Ground-state energy of a 1:2 mixture of vortices with Z = 1 and 13 in 2 dimensions

Classical vortices of the species P and Q, with charges Z = 1 and 13, fill a plane in the proportions 1:2. The pair energy is −Z_i Z_j ln r. A rigid background of charge density −1 neutralizes them, so a formula unit takes the area 27. Bound E₀, the infimum of the energy per formula unit PQ₂ over all periodic arrangements, with any cell.

Bounds are rounded outwards (lower ones down, upper ones up). Gaps and other differences come from the printed bounds.

Spread each charge over a disc of radius a. That can only lower the repulsions, and the smeared system's field energy is nonnegative. Undoing the self-energy and the change in the background's attraction leaves (Z²/2)(ln a − 1/4) − πZa²/4 per particle (Onsager, Lieb and Narnhofer). With one radius for all, the best area is ΣZ²/ΣZ = 339/27, so a = 1.999 and E₀ ≥ −9.71 (bounds use the unrounded a). It's better to let each cover just the background that it neutralizes, which gives Z²(½ ln a − 3/8):
species | a | bound per particle | number
P | 0.56419 | −0.66119 | 1
Q | 2.0342 | −3.37073 | 2
The sum is E₀ ≥ −7.403.

Neutral crystals can coexist as thick slabs, and their energies add. The table gives Ewald energies per particle. It has the pure crystals and the best compounds tried (overall or for this composition), whose free parameters are tuned within a range.
formula | structure type | if unmixed | change | value, at most
P | triangular | – | – | −0.66055
Q | triangular | – | – | −3.26531
PQ₂ | double rows (b/a = 3.76) | −2.39706 | 0.072 | −2.32477
PQ₂ | snub square | −2.39706 | 0.095 | −2.30195
PQ₂ | Lieb | −2.39706 | 0.43 | −1.96318
P₂Q | centred honeycomb | −1.52880 | −0.0052 | −1.53400
P₂Q | double rows (b/a = 2) | −1.52880 | 0.012 | −1.51669
P₄Q | squares in squares | −1.18150 | −0.0054 | −1.18686
P₆Q | triangles in triangles | −1.03266 | −0.00063 | −1.03329
The lowest combination with the right composition is (3/2) Q + (1/2) P₂Q, with E ≤ −7.1989. Here P₂Q is p6mm with a = 4.162, Q at (0, 0), P at (1/3, 2/3). This state is 0.2041 above the better smearing bound. Overlaps account (from unrounded values) for 4.4% (P–Q) and 9.8% (Q–Q), and field energy for the rest.

More generally, replace each pair energy by a smooth h_ij(r) that is no larger. If the matrix of Fourier transforms ĥ_ij(k) is positive semidefinite, the sum of h over all pairs and self-pairs is a sum of squares over k, so keeping k = 0 alone gives E₀ ≥ [Σ n_i n_j ∫(h_ij − v_ij)/27 − Σ n_i h_ii(0)]/2, where n = 1, 2 and v_ij is the true pair energy. A semidefinite program takes h_ij as a Gaussian-smoothed pair energy plus a polynomial in r² times a Gaussian, and interval arithmetic verifies it. Its dual is the relaxed optimum, a set of neighbour shells (uncertified, and counted only above 0.02 neighbours) that no crystal need have. The uniform discs aren't among these functions, which is why a low degree can do worse. The table has the nearest shell of each kind of pair. Gaps are relative to ΣZ² = 339, the coupling of a formula unit.
method | P around P | Q around P | Q around Q | lower bound | gap | seconds (per Gaussian width)
one radius | – | – | – | −9.71 | 0.74% | –
own radii | – | – | – | −7.403 | 0.060% | –
degree 3 | 4.36 at 1.48 | 3.61 at 2.77 | 6.13 at 3.94 | −7.832 | 0.19% | 0.5
degree 7 | 1.43 at 1.11 | 3.28 at 2.58 | 5.8 at 3.91 | −7.352 | 0.045% | 0.6
degree 15 | 0.6 at 1.06 | 3.33 at 2.52 | 5.79 at 3.91 | −7.317 | 0.035% | 1.1
degree 25 | 0.63 at 1.06 | 3.32 at 2.52 | 5.78 at 3.91 | −7.3157 | 0.034% | 3.2
So −7.3157 ≤ E₀ ≤ −7.1989. For comparison, Q has 6 Q around Q at 3.87; P₂Q has 3 P around P at 2.40, 3 Q around P at 2.40 and 6 Q around Q at 4.16.

Do the species mix? For one species with Z = 1 at density 1, the same method proves an energy ε of at least −0.66055872 per particle. By scaling, a fully separated state, whatever its crystals, has E ≥ Σ n Z²(ε + ¼ ln Z) ≥ −7.1912, and the pure crystals above give E ≤ −7.1911. The combination above is lower, so mixing saves between 0.0077 and 0.1246 per formula unit.